Cutting planes from counting electrons and coupling spins: 6 electrons in 6 orbitals of V(CO)(CH₃)

V(CO)(CH₃), linear at the metal. Its heavy atoms lie along y. Bond lengths in Å: V–C2 1.92; C2–O 1.15. We keep 6 electrons in 6 localized ROHF/def2-SVP orbitals of the quintet, and freeze the other 40. Filled in the mean field: 1 = πz(C2–O). Half filled: 2 = dxy(V), 3 = dyz(V), 4 = d(V), 5 = sd(V). Empty: 6 = πz*(V–C2–O).

H = Σ h_pq E_pq + ½ Σ (pq|rs)(E_pq E_rs − δ_qr E_ps), where E_pq = a_p†a_q + b_p†b_q, and a and b annihilate up and down electrons. Our bounds are for this finite model, defined by these rounded integrals, with h_pq = h_qp, (pq|rs) = (qp|rs) = (rs|pq) and all others zero. All energies are in millihartree.
h11 = −2117, h22 = −2326, h33 = −2315, h44 = −2415, h55 = −1993, h66 = −1827, h13 = −34, h16 = 20, h24 = −18, h25 = −1, h36 = −169, h45 = 12
(11|11) = 639, (11|22) = 227, (11|33) = 233, (11|44) = 189, (11|55) = 183, (11|66) = 484, (22|22) = 565, (22|33) = 523, (22|44) = 582, (22|55) = 449, (22|66) = 325, (33|33) = 561, (33|44) = 581, (33|55) = 446, (33|66) = 339, (44|44) = 718, (44|55) = 491, (44|66) = 303, (55|55) = 411, (55|66) = 267, (66|66) = 513
(12|12) = 2, (13|13) = 19, (16|16) = 121, (23|23) = 20, (24|24) = 24, (25|25) = 12, (26|26) = 5, (34|34) = 22, (35|35) = 12, (36|36) = 83, (45|45) = 23, (46|46) = 4, (56|56) = 2
(11|13) = −54, (11|16) = 99, (11|24) = −8, (11|36) = −98, (22|13) = 21, (22|16) = −29, (22|24) = 13, (22|25) = −1, (22|36) = 104, (22|45) = −14, (33|13) = 23, (33|16) = −30, (33|24) = 11, (33|25) = 2, (33|36) = 115, (33|45) = 7, (44|13) = 24, (44|16) = −28, (44|24) = 18, (44|36) = 145, (44|45) = −5, (55|13) = 20, (55|16) = −26, (55|24) = 9, (55|36) = 90, (55|45) = −4, (66|16) = −29, (66|24) = −5, (66|36) = −58, (66|45) = 2
(12|23) = 1, (13|16) = −45, (13|24) = 1, (13|36) = 10, (14|34) = 1, (15|35) = 1, (16|36) = −4, (23|26) = 6, (23|34) = 1, (23|46) = 1, (24|25) = 1, (24|36) = 8, (24|45) = 2, (25|36) = 1, (25|45) = 2, (26|34) = 1, (34|35) = −2, (34|46) = 9, (34|56) = −2, (35|46) = −2, (35|56) = 3, (36|45) = 2, (46|56) = −1

How far can a lower bound on the energy E of the lowest quintet be raised by linear inequalities that can be derived by hand, with no new matrix conditions? The variational 2-RDM (two-electron reduced density matrix) lower bound, or bootstrap, is a semidefinite program. Its unknowns are the one- and two-body moments (expectation values), and it minimizes ⟨H⟩ under conditions that the true state meets. The moments that it finds, the minimizer, need not be those of any state. They can be taken real, and averaged over spin rotations and the changes of orbitals' signs that leave H unchanged. For an open shell, averaging over rotations makes the program smaller but the bound weaker. We start with the sum rules ⟨N⟩ = 6, ⟨E_pq N⟩ = 6⟨E_pq⟩ and ⟨S²⟩ = 6, and with ⟨O†O⟩ ≥ 0 for every O that removes two electrons (the P condition), adds two (Q) or moves one (G). At each step we try several further conditions, and keep the cheapest that gains at least half as much as the best.

For orbital 1, say, α1 = a1†a1, β1 = b1†b1, n1 = E11, m1 = 2 − n1, q1 = n1 − 1, S1 is its spin, and z1, s1 and d1 project on zero, single and double occupation. A configuration lists the number of electrons in each orbital. The upper bound comes from a truncated configuration-interaction (CI) trial state, here CI in the configurations 211110, 011112, 012111 and 111111, at −8058.524. Its main configurations, with their weights rounded down, are 211110 98.2%, 011112 1.3%, 012111 0.25%, 111111 0.15%. We build several such states with the help of full CI, which is affordable here, and pick one with a small error. Full CI also guides the search, by showing how much is left to gain. Numbers are computed in floating point unless they are called proved. Proved bounds are rounded outwards. Unproved energies and gains can be off by 1 in their last digit, as we round them so that they add up. Working uses the printed numbers, an expectation value given without working uses the unrounded moments, and a 0 may be a small number rounded.

Step 1. P, Q and G give −8061.373, which leaves a gap of 2.849. We show a few of the moments, rounded, in units of 10⁻⁴. We mostly pick ones that differ a lot from the trial state's, or that a test below depends on.
moment | meaning | trial state | minimizer
d6 | πz*(V–C2–O) doubly occupied | 132 | 204
z1 | πz(C2–O) empty | 157 | 199
S1·S2 | spin correlation of πz(C2–O) and dxy(V) | 2 | 112
S1·S4 | spin correlation of πz(C2–O) and d(V) | 2 | 104
S3·S6 | spin correlation of dyz(V) and πz*(V–C2–O) | −6 | −142
E61 | an electron from πz(C2–O) to πz*(V–C2–O) | −445 | −471
E63 | an electron from dyz(V) to πz*(V–C2–O) | −57 | −133
Against the trial state, the minimizer changes the terms of H that move no electrons by +13.15. Among the others, it saves most on moving an electron from dyz(V) to πz*(V–C2–O) (−8.64).

To find the numbered tests, we scan thousands of simple inequalities at the minimizer, and pick a few that it breaks, favouring short ones with a large estimated gain. For contrast, we sometimes add one that it meets.

(1) X = α3 + α6 − β6 takes integer values, so X(X − 1) ≥ 0.
⟨½X(X − 1)⟩ = ⟨β6 + α3α6 − α3β6 − α6β6⟩ = 217 + 1 − 96 − 204 = −82, which is impossible. The trial state gives 16.2. Mixing in 82/98.2 ≈ 84% of the trial state would repair it, so alone it can close at most that much of the gap.

(2) While πz(C2–O) holds one electron, the other orbitals have spin 3/2 or 5/2, to make 2 in all. Then S1·S = ½(S² + S1² − (S − S1)²) is 3/2 or −1. So S1·S ≤ (3/2) s1.
⟨S1·S⟩ = ⟨¾ s1 + S1·S2 + S1·S3 + S1·S4 + S1·S5 + S1·S6⟩ = ¾(58) + 112 + 7 + 104 + 72 + (−10) = 328.5
⟨(3/2) s1 − S1·S⟩ = (3/2)(58) − 328.5 = −241.5, which is impossible. The trial state gives 10.8.

(3) The spin of dxy(V) can couple to πz(C2–O) only while that holds one electron, and S1·S2 is −¾ in a singlet and ¼ in a triplet. So S1·S2 ≤ ¼ s1.
⟨¼ s1 − S1·S2⟩ = ¼(58) − 112 = −97.5, which is impossible. The trial state gives 1.8.

A triangle inequality says that the probabilities of an occupation pattern on three spin orbitals and of its opposite have a nonnegative sum.
A condition's cost is its number of Lagrange multipliers: one for an equation or inequality, and r(r + 1)/2 for each spin block with r rows, which makes 2034 for P, Q and G. Its gain is the rise in the bound when we add it and solve again.
condition | cost | gain
(1) alone | 1 | 0.502
(2) alone | 1 | 0.248
(3) alone | 1 | 0.115
(1), (2) and (3) | 3 | 0.628
(2) for every choice of orbitals | 6 | 0.846
(1) for every choice of orbitals | 30 | 0.506
(3) for every choice of orbitals | 30 | 0.926
all triangle inequalities | 440 | 0.926
We keep (1) alone, and the gap falls to 2.347.

Step 2.
moment | meaning | trial state | minimizer
q5 | excess electrons in sd(V) | 0 | −61
q5n6 | excess electrons in sd(V) times electrons in πz*(V–C2–O) | 0 | 208
S1·S2 | spin correlation of πz(C2–O) and dxy(V) | 2 | 105
S1·S4 | spin correlation of πz(C2–O) and d(V) | 2 | 98
E63 | an electron from dyz(V) to πz*(V–C2–O) | −57 | −97

(4) An orbital that is empty or doubly occupied acts as a spin ½ (Anderson's pseudospin), which adding a pair flips. W = ¼[(n5 − 1)(n6 − 1) + (E56² + E65²)] is a product of the pseudospins of sd(V) and πz*(V–C2–O). It is ¼ or −¾ if neither is singly occupied, and otherwise 0. So W ≤ ¼(1 − s5).
⟨¼(1 − s5) − W⟩ = ⟨¼ + ¼ q5 − ¼ s5 − ¼ q5n6 − ½ E65²⟩ = 2500 + ¼(−61) − ¼(9925) − ¼(208) − ½(19) = −58, which is impossible. The trial state gives 0.

(5) X = α5 + β5 − α6 takes integer values, so X(X − 1) ≥ 0.
⟨½X(X − 1)⟩ = ⟨α6 + α5β5 − α5α6 − β5α6⟩ = 206 + 7 − 155 − 154 = −96, which is impossible. The trial state gives 0.

(6) W = S1·S3 − 2 S1·S2 vanishes unless πz(C2–O) has an unpaired electron. If only orbital 3 has one too, W ≥ −¾, and if only 2 has, W ≥ −½. If both have, W is −¼ in the quartet and ¼ ± ½√7 in the doublets. So, rounding down, W ≥ −(9/8) s1.
⟨(9/8) s1 + S1·S3 − 2 S1·S2⟩ = (9/8)(39) + 13 − 2(105) ≈ −153, which is impossible. The trial state gives 16.6.

condition | cost | gain
(4) alone | 1 | 0.162
(5) alone | 1 | 0.149
(6) alone | 1 | 0.047
(4) for every choice of orbitals | 30 | 0.188
(5) for every choice of orbitals | 30 | 0.158
(3) for every choice of orbitals | 30 | 0.424
(6) for every choice of orbitals | 120 | 0.279
all triangle inequalities | 440 | 0.424
We keep (3) for every choice of orbitals, and the gap falls to 1.923.

Step 3.
moment | meaning | trial state | minimizer
n6 | electrons in πz*(V–C2–O) | 304 | 405
m1q3 | holes in πz(C2–O) times excess electrons in dyz(V) | 50 | −87
q3n6 | excess electrons in dyz(V) times electrons in πz*(V–C2–O) | 25 | −135
E63 | an electron from dyz(V) to πz*(V–C2–O) | −57 | −61
E63² | a pair from dyz(V) to πz*(V–C2–O) | 0 | −57

(7) W = ¼[(n3 − 1)(n6 − 1) + (E36² + E63²)] is a product of the pseudospins of dyz(V) and πz*(V–C2–O). It is ¼ or −¾ if neither is singly occupied, and otherwise 0. So W ≥ −¾(1 − s3).
⟨¾(1 − s3) + W⟩ = ⟨¾ − ¼ q3 − ¾ s3 + ¼ q3n6 + ½ E63²⟩ = 7500 − ¼(32) − ¾(9946) + ¼(−135) + ½(−57) = −29.75, which is impossible. The trial state gives 18.8. So alone it can close at most 29.75/48.55 ≈ 61% of the gap.

(8) Let F be the part of H on πz(C2–O), dyz(V) and πz*(V–C2–O), with the mean field of electrons outside (1 in orbital 2, 1 in orbital 4, 1 in orbital 5), which makes h11 = −1519, h33 = −792, h66 = −937.5, h13 = 29.5, h16 = −63 and h36 = 161.
Diagonalizing it for each number of electrons and spin that can occur there, and rounding down to eighths, shows that F is at least: (0, 0) 0, (1, ½) −1528.875, (2, 0) −2433.625, (2, 1) −2206.875, (3, ½) −2761.125, (3, 3/2) −2415.5, (4, 0) −2678.875, (4, 1) −2579.5, (5, ½) −2049.125, (6, 0) −1006.
With X = n1 + n3 + n6 − 3 and T = S1 + S3 + S6, it follows that F ≥ L = −2795.625 − 123 X + 239 X² + 46 T². This is a subsystem constraint.
As plain numbers, the minimizer has ⟨F⟩ = −2761.79, ⟨X⟩ = 0.0023, ⟨X²⟩ = 0.0049 and ⟨T²⟩ = 0.7471, so ⟨F − L⟩ = −2761.79 + 2795.625 + 123(0.0023) − 239(0.0049) − 46(0.7471) ≈ −1.42, which is impossible. The trial state gives 0.64. So alone it can close at most 1.42/2.06 ≈ 69% of the gap.

(9) X = α3 + β3 + α6 − 1 takes integer values, so X(X − 1) ≥ 0.
⟨½X(X − 1)⟩ = ⟨1 − α3 − β3 − α6 + α3β3 + α3α6 + β3α6⟩ = 10000 − 5016 − 5016 − 203 + 43 + 56 + 79 = −57, which is impossible. The trial state gives 12.5. So alone it can close at most 57/69.5 ≈ 82% of the gap.

condition | cost | gain
(7) alone | 1 | 0.127
(8) alone | 1 | 0.240
(9) alone | 1 | 0.196
(7) for every choice of orbitals | 30 | 0.176
(9) for every choice of orbitals | 30 | 0.338
(6) for every choice of orbitals | 120 | 0.000
all triangle inequalities | 440 | 0.348
The last addition has cut the gain of (6) for every choice of orbitals from 0.279 to 0.000. We keep (8) alone, and the gap falls to 1.683.

Step 4.
moment | meaning | trial state | minimizer
n6 | electrons in πz*(V–C2–O) | 304 | 431
m1q5 | holes in πz(C2–O) times excess electrons in sd(V) | 0 | 119
S3·S6 | spin correlation of dyz(V) and πz*(V–C2–O) | −6 | −65
S5·S6 | spin correlation of sd(V) and πz*(V–C2–O) | 5 | 22
E63 | an electron from dyz(V) to πz*(V–C2–O) | −57 | 42
Against the trial state, the minimizer changes the terms of H that move no electrons by +8.14. Among the others, it saves most on moving an electron from dyz(V) to πz*(V–C2–O) (−4.57), then an electron from πz(C2–O) to πz*(V–C2–O) (−2.34), then a pair from πz(C2–O) to πz*(V–C2–O) (−1.68).

(10) Let T = S3 + S6, the spin of dyz(V) and πz*(V–C2–O), and R = S − T. They must couple to spin 2, so T·S = ½(S² + T² − R²) is 0 if T² = 0, and otherwise has these ranges: T² = ¾, −1 to 3/2; T² = 2, −2 to 3. So 2 T² − T·S ≥ 0.
⟨T²⟩ = ⟨¾ s3 + ¾ s6 + 2 S3·S6⟩ = ¾(9949) + ¾(86) + 2(−65) ≈ 7396
⟨T·R⟩ = ⟨S1·S3 + S2·S3 + S3·S4 + S3·S5 + S1·S6 + S2·S6 + S4·S6 + S5·S6⟩ = 13 + 2487 + 2487 + 2487 + (−11) + 22 + 22 + 22 = 7529
With T·S = T² + T·R, ⟨2 T² − T·S⟩ = ⟨T² − T·R⟩ = 7396 − 7529 = −133, which is impossible. The trial state gives 11.3.

(11) The spin of πz*(V–C2–O) can't pair fully with πz(C2–O) and dyz(V) at once. They have spin j ≤ 1, and its product with a spin ½ is at least −(j + 1)/2. So S6·(S1 + S3) ≥ −s6.
⟨s6 + S1·S6 + S3·S6⟩ = 86 + (−11) + (−65) = 10, so it holds. The trial state gives 25.3.

(12) While sd(V) holds one electron, the other orbitals have spin 3/2 or 5/2, to make 2 in all. Then S5·S = ½(S² + S5² − (S − S5)²) is 3/2 or −1. So S5·S ≤ (3/2) s5.
⟨S5·S⟩ = ⟨¾ s5 + S1·S5 + S2·S5 + S3·S5 + S4·S5 + S5·S6⟩ = ¾(9979) + 13 + 2493 + 2487 + 2492 + 22 ≈ 14991
⟨(3/2) s5 − S5·S⟩ = (3/2)(9979) − 14991 = −22.5, which is impossible. The trial state gives 0.

(13) W = ¼[(n1 − 1)(n5 − 1) + (E15² + E51²)] is a product of the pseudospins of πz(C2–O) and sd(V). It is ¼ or −¾ if neither is singly occupied, and otherwise 0. So W ≥ −¾(1 − s5).
⟨¾(1 − s5) + W⟩ = ⟨¾ + ¼ q5 − ¾ s5 − ¼ m1q5 + ½ E51²⟩ = 7500 + ¼(−18) − ¾(9979) − ¼(119) + ½(0) = −18.5, which is impossible. The trial state gives 0.

condition | cost | gain
(10) alone | 1 | 0.169
(12) alone | 1 | 0.090
(13) alone | 1 | 0.059
(10), (12) and (13) | 3 | 0.262
(12) for every choice of orbitals | 6 | 0.208
(10) for every choice of orbitals | 15 | 0.170
(13) for every choice of orbitals | 30 | 0.066
(9) for every choice of orbitals | 30 | 0.129
(11) for every choice of orbitals | 60 | 0.000
all triangle inequalities | 440 | 0.171
We keep (10) alone, and the gap falls to 1.514.

Step 5.
moment | meaning | trial state | minimizer
n6 | electrons in πz*(V–C2–O) | 304 | 412
m1q5 | holes in πz(C2–O) times excess electrons in sd(V) | 0 | 107
q5n6 | excess electrons in sd(V) times electrons in πz*(V–C2–O) | 0 | 100
S2·S6 | spin correlation of dxy(V) and πz*(V–C2–O) | 5 | 19
E63 | an electron from dyz(V) to πz*(V–C2–O) | −57 | 91

(14) W = ¼[(n1 − 1)(n5 − 1) − (E15² + E51²)] is a product of the pseudospins of πz(C2–O) and sd(V). It is ¼ or −¾ if neither is singly occupied, and otherwise 0. So W ≥ −¾(1 − s5).
⟨¾(1 − s5) + W⟩ = ⟨¾ + ¼ q5 − ¾ s5 − ¼ m1q5 − ½ E51²⟩ = 7500 + ¼(−15) − ¾(9983) − ¼(107) − ½(0) = −17.75, which is impossible. The trial state gives 0.

(15) X = α4 + β4 + α6 − α5 − β5 takes integer values, so X(X − 1) ≥ 0.
⟨½X(X − 1)⟩ = ⟨α5 + β5 + α4β4 − α4α5 − β4α5 − α4β5 − β4β5 + α4α6 + β4α6 + α5β5 − α5α6 − β5α6⟩ = 4993 + 4993 + 3 − 3326 − 1663 − 1663 − 3326 + 98 + 86 + 1 − 134 − 122 = −60, which is impossible. The trial state gives 0.

(16) While dxy(V) holds one electron, the other orbitals have spin 3/2 or 5/2, to make 2 in all. Then S2·S = ½(S² + S2² − (S − S2)²) is 3/2 or −1. So S2·S ≤ (3/2) s2.
⟨S2·S⟩ = ⟨¾ s2 + S1·S2 + S2·S3 + S2·S4 + S2·S5 + S2·S6⟩ = ¾(9994) + 10 + 2490 + 2497 + 2495 + 19 = 15006.5
⟨(3/2) s2 − S2·S⟩ = (3/2)(9994) − 15006.5 = −15.5, which is impossible. The trial state gives 0.

condition | cost | gain
(14) alone | 1 | 0.057
(15) alone | 1 | 0.061
(16) alone | 1 | 0.034
(14), (15) and (16) | 3 | 0.097
(16) for every choice of orbitals | 6 | 0.094
(12) for every choice of orbitals | 6 | 0.094
(14) for every choice of orbitals | 30 | 0.060
(15) for every choice of orbitals | 120 | 0.087
all triangle inequalities | 440 | 0.121
We keep (15) alone, and the gap falls to 1.453.

Erdahl's T1 condition is ⟨O†O + OO†⟩ ≥ 0 for any sum O of products of three annihilators. The three-body terms cancel. T2 is like T1, but for products of a creator followed by two annihilators. T2′ extends T2 by letting each of its two squares add its own single annihilators, on any of the same orbitals, to O.
These five additions cost 34, and close 49% of the gap. Leaving out each addition in turn would lose 0.000, 0.635, 0.331, 0.163 and 0.061. So (1) could now be dropped. For comparison, P, Q and G would leave 0.483 with all of T1 at a cost of 2695, or 0.437 with all of T2′ at a cost of 30201. On top of all of T2′, our inequalities would add next to nothing.

For the member of the multiplet with Sz = S, which S₊ annihilates, instead of the average over rotations, P, Q and G alone would cost 5772 and leave an energy gap of 0.436.

For the conditions that we kept, the Lagrange multipliers write H as a constant plus terms with nonnegative expectation values (a sum-of-squares certificate, too long to print). Rounding them and the trial state, checking in exact arithmetic and rounding the result outwards proves −8059.978 ≤ E ≤ −8058.524.
Evaluating the certificate in the trial state shows where the remaining gap is, rounded so as to add up: 0.449 in P, 0.270 in Q, 0.472 in G, 0.059 in (3) for every choice of orbitals, 0.184 in (8) and 0.019 in (10). The other conditions have under 0.001 each. Full CI gives −8058.960, so 0.436 of the gap is the trial state's own error.